Which of P, Q, G, T1 and T2 are needed: 8 electrons in 6 orbitals of thioacetone with its C2–C3 bond stretched to 2.65 Å

Thioacetone (C₃H₆S, SMILES CC(C)=S, with its heavy atoms numbered from the left), with its C2–C3 bond stretched from 1.49 to 2.65 Å. Its heavy atoms lie in the xy plane. Bond lengths in Å: C2–S 1.62. We keep 8 electrons in 6 localized RHF/6-31G* orbitals, and freeze the other 32. Filled in the mean field: 1 = s(S), 2 = πz(C2–S), 3 = σ(C2–C3), 4 = p(S). Empty: 5 = σ*(C2–C3), 6 = πz*(C2–S).

H = Σ h_pq E_pq + ½ Σ (pq|rs)(E_pq E_rs − δ_qr E_ps), where E_pq = a_p†a_q + b_p†b_q, and a and b annihilate up and down electrons. Our bounds are for this finite model, defined by these rounded integrals, with h_pq = h_qp, (pq|rs) = (qp|rs) = (rs|pq) and all others zero. Repulsion integrals under 4 were replaced by their mean field. All energies are in millihartree.
h11 = −3176, h22 = −2759, h33 = −2202, h44 = −2749, h55 = −1933, h66 = −2435, h13 = 63, h14 = −12, h15 = −29, h26 = 130, h34 = −181, h35 = −366, h45 = 164
(11|11) = 556, (11|22) = 387, (11|33) = 191, (11|44) = 443, (11|55) = 201, (11|66) = 321, (22|22) = 407, (22|33) = 264, (22|44) = 368, (22|55) = 255, (22|66) = 389, (33|33) = 456, (33|44) = 225, (33|55) = 427, (33|66) = 349, (44|44) = 438, (44|55) = 231, (44|66) = 319, (55|55) = 446, (55|66) = 327, (66|66) = 477
(12|12) = 55, (14|14) = 84, (15|15) = 10, (16|16) = 36, (23|23) = 8, (24|24) = 18, (25|25) = 5, (26|26) = 107, (34|34) = 12, (35|35) = 152, (36|36) = 24, (45|45) = 30, (46|46) = 8, (56|56) = 15
(11|13) = −4, (11|14) = 5, (11|15) = 19, (11|26) = −102, (11|34) = 17, (11|35) = 41, (11|45) = −70, (22|13) = −10, (22|15) = 6, (22|26) = −17, (22|34) = 28, (22|35) = 75, (22|45) = −28, (33|13) = −5, (33|14) = 4, (33|15) = −14, (33|26) = 84, (33|34) = 4, (33|35) = 46, (33|45) = 50, (44|13) = −8, (44|15) = 9, (44|26) = −58, (44|34) = 22, (44|35) = 43, (44|45) = −55, (55|15) = −12, (55|26) = 67, (55|34) = −5, (55|35) = −4, (55|45) = 53, (66|13) = −11, (66|26) = 77, (66|34) = 34, (66|35) = 126
(12|16) = −43, (13|35) = −9, (14|15) = −25, (14|34) = −4, (15|26) = −7, (15|45) = −6, (16|36) = −6, (23|25) = 5, (23|36) = 13, (23|56) = 10, (24|46) = −10, (24|56) = 5, (25|36) = 9, (25|46) = 4, (25|56) = 7, (26|34) = 8, (26|35) = 45, (26|45) = 35, (34|35) = 37, (34|45) = −6, (35|45) = −14, (36|56) = 18

We want the energy E of the lowest singlet to within 0.7. In which order should the standard conditions be added, and which make others redundant? The variational 2-RDM (two-electron reduced density matrix) lower bound, or bootstrap, is a semidefinite program. Its unknowns are the one- and two-body moments (expectation values), and it minimizes ⟨H⟩ under conditions that the true state meets. The moments that it finds, the minimizer, need not be those of any state. They can be taken real, and averaged over spin rotations and the changes of orbitals' signs that leave H unchanged. They obey the sum rules ⟨N⟩ = 8, ⟨E_pq N⟩ = 8⟨E_pq⟩ and ⟨S²⟩ = 0, with ⟨b_p†a_q S₊⟩ = 0 since S₊ = Σ a_p†b_p annihilates a singlet. The usual conditions are ⟨O†O⟩ ≥ 0 for every O that removes two electrons (the P condition), adds two (Q) or moves one (G), and each splits into a singlet and a triplet block by the spin of O. We start with P alone. We leave aside doublet T2, which is by far the largest block. At each step we try several further conditions, and keep the cheapest that meets the target, or else the cheapest that gains at least two thirds as much as the best.

For orbital 1, say, α1 = a1†a1, β1 = b1†b1, α1′ = 1 − α1, n1 = E11, m1 = 2 − n1, S1 is its spin, and z1, s1 and d1 project on zero, single and double occupation. A configuration lists the number of electrons in each orbital. The upper bound comes from a trial state, here the lowest singlet eigenvector, at −12836.770. Its main configurations, with their weights rounded down, are 222200 86.1%, 220220 7.0%, 202202 2.5%, 211211 0.99%, 221120 0.93%, 212111 0.68%. Numbers are computed in floating point unless they are called proved. Proved bounds are rounded outwards. Unproved energies and gains can be off by 1 in their last digit, as we round them so that they add up. Working uses the printed numbers, an expectation value given without working uses the unrounded moments, and a 0 may be a small number rounded.

Step 1. P alone gives −16336.824, which leaves a gap of 3500.054. We show a few of the moments, rounded, in units of 10⁻³. We mostly pick ones that differ a lot from the trial state's, or that a test below depends on.
moment | meaning | trial state | minimizer
m1 | holes in s(S) | 1 | −1981
z1 | s(S) empty | 0 | −2974
z3 | σ(C2–C3) empty | 75 | −2514
m1m3 | holes in s(S) times holes in σ(C2–C3) | 0 | 13484
S1·S3 | spin correlation of s(S) and σ(C2–C3) | 0 | −2621
E53 | an electron from σ(C2–C3) to σ*(C2–C3) | −51 | 1205
E54 | an electron from p(S) to σ*(C2–C3) | −15 | 161
Against the trial state, the minimizer changes the terms of H that move no electrons by −3239.83. Among the others, it saves most on moving an electron from σ(C2–C3) to σ*(C2–C3) (−188.18), then an electron from p(S) to σ*(C2–C3) (−98.95).

To find the numbered tests, we scan thousands of simple inequalities at the minimizer, and pick a few that it breaks, favouring short ones with a large estimated gain.

(1) An orbital that is empty or doubly occupied acts as a spin ½ (Anderson's pseudospin), which adding a pair flips. W = ¼[(n1 − 1)(n3 − 1) − (E13² + E31²)] is a product of the pseudospins of s(S) and σ(C2–C3). It is ¼ or −¾ if neither is singly occupied, and otherwise 0. So W ≤ ¼(1 − s1).
⟨¼(1 − s1) − W⟩ = ⟨¼ m3 + ½ z1 − ¼ m1m3 + ½ E31²⟩ = ¼(−1515) + ½(−2974) − ¼(13484) + ½(−4) ≈ −5239, which is impossible. The trial state gives 45.

(2) This tests a diagonal element of Q on s(S), with u = a1†b1†.
⟨u†u⟩ = ⟨α1′β1′⟩ = ⟨z1⟩ = −2974, which is impossible. The trial state gives 0.4.

Erdahl's T1 condition is ⟨O†O + OO†⟩ ≥ 0 for any sum O of products of three annihilators. The three-body terms cancel. T2 is like T1, but for products of a creator followed by two annihilators. Doublet or quartet limits O to that spin.
A condition's cost is its number of Lagrange multipliers: one for an equation or inequality, and r(r + 1)/2 for each spin block with r rows, which makes 2034 for P, Q and G. Its least eigenvalue is that of its matrix at the current minimizer, in the moments' units, with a row for each distinct product of operators. Its gain is the rise in the bound when we add it and solve again.
condition | cost | least eigenvalue | gain
singlet Q | 231 | −2998 | 2796.993
triplet Q | 120 | −1000 | 2288.741
singlet G | 666 | −11989 | 3472.534
triplet G | 666 | −5995 | 2834.847
doublet T1 | 2485 | −2998 | 2597.566
quartet T1 | 210 | −1000 | 1895.049
quartet T2 | 4095 | −5995 | 3253.205
We keep singlet Q, and the gap falls to 703.061.

Step 2.
moment | meaning | trial state | minimizer
m4 | holes in p(S) | 21 | 777
m3n5 | holes in σ(C2–C3) times electrons in σ*(C2–C3) | 332 | 1090
S1·S4 | spin correlation of s(S) and p(S) | 0 | −318
E62 | an electron from πz(C2–S) to πz*(C2–S) | 86 | 136
E62m3 | an electron from πz(C2–S) to πz*(C2–S), times holes in σ(C2–C3) | 19 | 1144
With K = n5 + n6 electrons excited, ⟨K(K − 1)⟩/⟨K⟩ would be 1 for double excitations alone. It is 1.09 in the trial state and 1.32 in the minimizer, whose excitations come in larger bunches.

(3) This tests the amplitude for moving an electron from πz(C2–S) to πz*(C2–S) with the T1 operators u = a3a5a6, v = a2a3a5 and w = a3a4a6, writing (u,v) for ⟨u†v + vu†⟩.
(u,u) = ⟨α3α5α6 + α3′α5′α6′⟩ = ⟨½ m3 − ¼ m3n5 − ¼ m3n6 + ¼ n5n6 + ⅓ S3·S5 + ⅓ S3·S6 + ⅓ S5·S6⟩ = −253, which is already impossible
(v,v) = ⟨α2α3α5 + α2′α3′α5′⟩ = ⟨½ n5 + ¼ m2m3 − ¼ m2n5 − ¼ m3n5 + ⅓ S2·S3 + ⅓ S2·S5 + ⅓ S3·S5⟩ = −79, which is already impossible
(w,w) = ⟨α3α4α6 + α3′α4′α6′⟩ = ⟨½ n6 + ¼ m3m4 − ¼ m3n6 − ¼ m4n6 + ⅓ S3·S4 + ⅓ S3·S6 + ⅓ S4·S6⟩ = 399
(u,v) = ⟨−a6†a2α3′ + a6†a2α5⟩ = ⟨−⅙ E62m3 + ⅙ E62n5 − ⅙ E63E32 − ⅙ E52E65⟩ = −645
(u,w) = ⟨−a5†a4α3′ + a5†a4α6⟩ = ⟨−⅙ E54m3 + ⅙ E54n6 − ⅙ E53E34 − ⅙ E64E56⟩ = −423
(v,w) = ⟨−a4†a6†a5a2⟩ = ⟨−⅙ E42E65 + ⅙ E62E45⟩ = 86
For O = 3u + 2v + w, (O,O) = 9(−253) + 4(−79) + 399 + 12(−645) + 6(−423) + 4(86) = −12128, which is impossible. The trial state gives 51.

(4) This tests the amplitude for moving an electron from πz(C2–S) to πz*(C2–S) with the Q operators u = b2†b3† and v = b3†b6†.
⟨u†u⟩ = ⟨β2′β3′⟩ = ⟨¼ m2m3 + ⅓ S2·S3⟩ = ¼(−341) + ⅓(−88) ≈ −115, which is already impossible
⟨v†v⟩ = ⟨β3′β6′⟩ = ⟨½ m3 − ¼ m3n6 + ⅓ S3·S6⟩ = ½(98) − ¼(425) + ⅓(−117) ≈ −96, which is already impossible
⟨u†v⟩ = ⟨b6†b2β3′⟩ = ⟨⅙ E62m3 + ⅙ E63E32⟩ = ⅙(1144) + ⅙(1123) ≈ 378
For O = u − v, ⟨O†O⟩ = −115 + (−96) − 2(378) = −967, which is impossible. The trial state gives 77.

condition | cost | least eigenvalue | gain
triplet Q | 120 | −717 | 610.942
singlet G | 666 | −2500 | 692.648
triplet G | 666 | −696 | 421.586
doublet T1 | 2485 | −777 | 675.951
quartet T1 | 210 | −928 | 599.338
quartet T2 | 4095 | −1271 | 686.389
We keep triplet Q, and the gap falls to 92.119.

Step 3.
moment | meaning | trial state | minimizer
m2m3 | holes in πz(C2–S) times holes in σ(C2–C3) | 25 | 504
n5n6 | electrons in σ*(C2–C3) times electrons in πz*(C2–S) | 35 | 531
E53² | a pair from σ(C2–C3) to σ*(C2–C3) | −516 | −622
E52E63 | electrons from πz(C2–S) to σ*(C2–C3) and from σ(C2–C3) to πz*(C2–S) | −59 | 612
E62E53 | electrons from πz(C2–S) to πz*(C2–S) and from σ(C2–C3) to σ*(C2–C3) | −128 | −1316
⟨K(K − 1)⟩/⟨K⟩ is 2.76, against 1.09 in the trial state.

(5) This tests the amplitude for moving two electrons from πz(C2–S) and σ(C2–C3) to σ*(C2–C3) and πz*(C2–S) with the G operators u = a3†a5, v = b5†b3 and w = b6†b2.
⟨u†u⟩ = ⟨α3′α5⟩ = ⟨¼ m3n5 − ⅓ S3·S5⟩ = ¼(506) − ⅓(−5) ≈ 128
⟨v†v⟩ = ⟨β3β5′⟩ = ⟨1 − ½ m3 − ½ n5 + ¼ m3n5 − ⅓ S3·S5⟩ = 1000 − ½(257) − ½(272) + ¼(506) − ⅓(−5) ≈ 864
⟨w†w⟩ = ⟨β2β6′⟩ = ⟨1 − ½ m2 − ½ n6 + ¼ m2n6 − ⅓ S2·S6⟩ = 1000 − ½(271) − ½(272) + ¼(497) − ⅓(−33) ≈ 864
⟨u†v⟩ = ⟨a5†b5†b3a3⟩ = ⟨½ E53²⟩ = ½(−622) = −311
⟨u†w⟩ = ⟨a5†b6†b2a3⟩ = ⟨⅙ E52E63 + ⅓ E62E53⟩ = ⅙(612) + ⅓(−1316) ≈ −337
⟨v†w⟩ = ⟨−b3†b6†b5b2⟩ = ⟨−⅙ E32E65 + ⅙ E62E35⟩ = −⅙(4) + ⅙(−7) ≈ −1.8
For O = 3u + v + w, ⟨O†O⟩ = 9(128) + 864 + 864 + 6(−311) + 6(−337) + 2(−1.8) ≈ −1012, which is impossible. The trial state gives 790.

(6) This tests the amplitude for moving two electrons from πz(C2–S) and σ(C2–C3) to σ*(C2–C3) and πz*(C2–S) with the T2 operators u = b3†a2a3, v = b5†a3a6 and w = b3†a5a6.
(u,u) = ⟨α2α3β3′ + α2′α3′β3⟩ = ⟨½ m3 − z3 + ⅔ S2·S3⟩ = 3
(v,v) = ⟨α3β5′α6 + α3′β5α6′⟩ = ⟨½ n6 + ¼ m3n5 − ¼ m3n6 − ¼ n5n6 + ⅓ S3·S5 + ⅓ S3·S6 + ⅓ S5·S6⟩ = −1, which is already impossible
(w,w) = ⟨β3′α5α6 + β3α5′α6′⟩ = ⟨1 − ½ m3 − ½ n5 − ½ n6 + ¼ m3n5 + ¼ m3n6 + ¼ n5n6 + ⅓ S3·S5 + ⅓ S3·S6 + ⅓ S5·S6⟩ = 973
(u,v) = ⟨a6†b3†b5a2⟩ = ⟨⅙ E32E65 + ⅓ E62E35⟩ = −2
(u,w) = ⟨a5†a6†a3a2⟩ = ⟨⅙ E52E63 − ⅙ E62E53⟩ = 321
(v,w) = ⟨−a5†b5†b3a3⟩ = ⟨−½ E53²⟩ = 311
For O = 2u + 2v − w, (O,O) = 4(3) + 4(−1) + 973 + 8(−2) − 4(321) − 4(311) = −1563, which is impossible. The trial state gives 250.

condition | cost | least eigenvalue | gain
singlet G | 666 | −551 | 87.301
triplet G | 666 | −35 | 4.363
doublet T1 | 2485 | −258 | 83.990
quartet T1 | 210 | 0 | 0.000
quartet T2 | 4095 | −260 | 85.145
The last addition has cut the gain of triplet G from 421.586 to 4.363. We keep singlet G, and the gap falls to 4.818.

Step 4. The unit is now 10⁻⁴.
moment | meaning | trial state | minimizer
z3 | σ(C2–C3) empty | 753 | 805
m3n6 | holes in σ(C2–C3) times electrons in πz*(C2–S) | 277 | 911
n5n6 | electrons in σ*(C2–C3) times electrons in πz*(C2–S) | 347 | 979
S3·S6 | spin correlation of σ(C2–C3) and πz*(C2–S) | 15 | 108
E52E63 | electrons from πz(C2–S) to σ*(C2–C3) and from σ(C2–C3) to πz*(C2–S) | −590 | −1746
Against the trial state, the minimizer changes the terms of H that move no electrons by +5.14. Among the others, it saves most on moving two electrons from πz(C2–S) and σ(C2–C3) to σ*(C2–C3) and πz*(C2–S) (−3.89), then a pair from πz(C2–S) to πz*(C2–S) (−3.72), then a pair from σ(C2–C3) to σ*(C2–C3) (−2.17).
⟨K(K − 1)⟩/⟨K⟩ is 1.54, against 1.09 in the trial state.

(7) This tests the spins and occupations of σ(C2–C3), σ*(C2–C3) and πz*(C2–S) with the T1 operators u = a3a5b6, v = b3a5a6 and w = a2a5b5.
(u,u) = ⟨α3α5β6 + α3′α5′β6′⟩ = ⟨½ m3 − ¼ m3n5 − ¼ m3n6 + ¼ n5n6 + ⅓ S3·S5 − ⅓ S3·S6 − ⅓ S5·S6⟩ = 14
(v,v) = ⟨β3α5α6 + β3′α5′α6′⟩ = ⟨½ m3 − ¼ m3n5 − ¼ m3n6 + ¼ n5n6 − ⅓ S3·S5 − ⅓ S3·S6 + ⅓ S5·S6⟩ = −21, which is already impossible
(w,w) = ⟨α2α5β5 + α2′α5′β5′⟩ = ⟨½ m2 + d5 − ½ m2n5⟩ = 948
(u,v) = ⟨−a3†b6†b3a6⟩ = ⟨⅔ S3·S6⟩ = 72
(u,w) = ⟨a3†b6†b5a2⟩ = ⟨⅓ E32E65 + ⅙ E62E35⟩ = −192
(v,w) = ⟨−a6†b3†b5a2⟩ = ⟨−⅙ E32E65 − ⅓ E62E35⟩ = −37
For O = 5u − 5v + w, (O,O) = 25(14) + 25(−21) + 948 − 50(72) + 10(−192) − 10(−37) = −4377, which is impossible. The trial state gives 1413.

(8) This tests the amplitude for moving two electrons from πz(C2–S) and σ(C2–C3) to σ*(C2–C3) and πz*(C2–S) with the T2 operators u = b3†a3a5, v = b5†a3a4 and w = b6†a2a3.
(u,u) = ⟨α3β3′α5 + α3′β3α5′⟩ = ⟨½ m3 − z3 + ⅔ S3·S5⟩ = 44
(v,v) = ⟨α3α4β5′ + α3′α4′β5⟩ = ⟨1 − ½ m3 − ½ m4 − ½ n5 + ¼ m3m4 + ¼ m3n5 + ¼ m4n5 + ⅓ S3·S4 + ⅓ S3·S5 + ⅓ S4·S5⟩ = 8971
(w,w) = ⟨α2α3β6′ + α2′α3′β6⟩ = ⟨1 − ½ m2 − ½ m3 − ½ n6 + ¼ m2m3 + ¼ m2n6 + ¼ m3n6 + ⅓ S2·S3 + ⅓ S2·S6 + ⅓ S3·S6⟩ = 8948
(u,v) = ⟨−a5†b5†b3a4⟩ = ⟨−½ E53E54⟩ = −616
(u,w) = ⟨a5†b6†b3a2⟩ = ⟨⅓ E52E63 + ⅙ E62E53⟩ = −828
(v,w) = ⟨a4†b6†b5a2⟩ = ⟨⅓ E42E65 + ⅙ E62E45⟩ = 42
For O = 15u + v + w, (O,O) = 225(44) + 8971 + 8948 + 30(−616) + 30(−828) + 2(42) = −15417, which is impossible. The trial state gives 5557.

condition | cost | least eigenvalue | gain
triplet G | 666 | −215 | 1.269
doublet T1 | 2485 | −225 | 3.753
quartet T1 | 210 | 0.04 | 0.000
quartet T2 | 4095 | −232 | 3.876
We keep doublet T1, and the gap falls to 1.065.

Step 5.
moment | meaning | trial state | minimizer
n6 | electrons in πz*(C2–S) | 852 | 901
z1 | s(S) empty | 4 | 7
m2n5 | holes in πz(C2–S) times electrons in σ*(C2–C3) | 343 | 286
E31m1 | an electron from s(S) to σ(C2–C3), times holes in s(S) | 2 | 3
E62E53 | electrons from πz(C2–S) to πz*(C2–S) and from σ(C2–C3) to σ*(C2–C3) | −1277 | −1404

(9) This tests the amplitude for moving an electron from s(S) to p(S) with the G operators u = b1†a1, v = b1†a3 and w = b4†a1.
⟨u†u⟩ = ⟨α1β1′⟩ = ⟨½ m1 − z1⟩ = ½(16) − 7 = 1
⟨v†v⟩ = ⟨β1′α3⟩ = ⟨½ m1 − ¼ m1m3 + ⅓ S1·S3⟩ = ½(16) − ¼(12) + ⅓(0) = 5
⟨w†w⟩ = ⟨α1β4′⟩ = ⟨½ m4 − ¼ m1m4 + ⅓ S1·S4⟩ = ½(224) − ¼(1) + ⅓(−1) ≈ 111
⟨u†v⟩ = ⟨a3†a1β1′⟩ = ⟨½ E31m1⟩ = ½(3) = 1.5
⟨u†w⟩ = ⟨−b4†b1 + b4†b1α1′⟩ = ⟨−½ E41 + ½ E41m1⟩ = −½(29) + ½(0) = −14.5
⟨v†w⟩ = ⟨−a3†b4†b1a1⟩ = ⟨−½ E31E41⟩ = −½(−4) = 2
For O = 7u − 2v + w, ⟨O†O⟩ = 49(1) + 4(5) + 111 − 28(1.5) + 14(−14.5) − 4(2) = −73, which is impossible. The trial state gives 8.3.

(10) This tests the amplitude for moving an electron from s(S) to p(S) with the T2 operators u = b1†a1a6, v = b1†a4a6 and w = b4†a1a6.
(u,u) = ⟨α1β1′α6 + α1′β1α6′⟩ = ⟨½ m1 − z1 + ⅔ S1·S6⟩ = ½(16) − 7 + ⅔(−2) ≈ −0.3, which is already impossible
(v,v) = ⟨β1′α4α6 + β1α4′α6′⟩ = ⟨½ m4 − ¼ m1m4 + ¼ m1n6 − ¼ m4n6 + ⅓ S1·S4 + ⅓ S1·S6 + ⅓ S4·S6⟩ = ½(224) − ¼(1) + ¼(24) − ¼(121) + ⅓(−1) + ⅓(−2) + ⅓(1) ≈ 87
(w,w) = ⟨α1β4′α6 + α1′β4α6′⟩ = ⟨½ m1 − ¼ m1m4 − ¼ m1n6 + ¼ m4n6 + ⅓ S1·S4 + ⅓ S1·S6 + ⅓ S4·S6⟩ = ½(16) − ¼(1) − ¼(24) + ¼(121) + ⅓(−1) + ⅓(−2) + ⅓(1) ≈ 31
(u,v) = ⟨−a4†a1 + a4†a1β1′ + a4†a1α6⟩ = ⟨−½ E41 + ½ E41m1 + ⅙ E41n6 − ⅙ E61E46⟩ = −½(29) + ½(0) + ⅙(15) − ⅙(−9) = −10.5
(u,w) = ⟨b4†b1α1′ − b4†b1α6⟩ = ⟨½ E41m1 − ⅓ E41n6 − ⅙ E61E46⟩ = ½(0) − ⅓(15) − ⅙(−9) = −3.5
(v,w) = ⟨−a4†b4†b1a1⟩ = ⟨−½ E41²⟩ = −½(8) = −4
For O = 8u + v + w, (O,O) = 64(−0.3) + 87 + 31 + 16(−10.5) + 16(−3.5) + 2(−4) ≈ −133, which is impossible. The trial state gives 29.

condition | cost | least eigenvalue | gain
triplet G | 666 | −8.0 | 0.158
quartet T1 | 210 | 0.13 | 0.000
quartet T2 | 4095 | −14 | 0.340
We keep quartet T2, and the gap falls to 0.725.

We stop here, at our limit of five steps.

The bound falls short of the target.

T2′ extends T2 by letting each of its two squares add its own single annihilators, on any of the same orbitals, to O.
We are left with singlet P, triplet P, singlet Q, triplet Q, singlet G, doublet T1 and quartet T2, which cost 7948 and leave 0.725. For comparison, P, Q and G leave 3.549, and all nine blocks leave 0.715. Adding all of T2′ to those, at a cost of 30201, would leave 0.073.

For the conditions that we kept, the Lagrange multipliers write H as a constant plus terms with nonnegative expectation values (a sum-of-squares certificate, too long to print). Rounding them and the trial state, checking in exact arithmetic and rounding the result outwards proves −12837.496 ≤ E ≤ −12836.769.
Evaluating the certificate in the trial state shows where the remaining gap is, rounded so as to add up: 0.129 in singlet Q, 0.020 in triplet Q, 0.336 in singlet G, 0.075 in doublet T1 and 0.165 in quartet T2. The other conditions have under 0.001 each.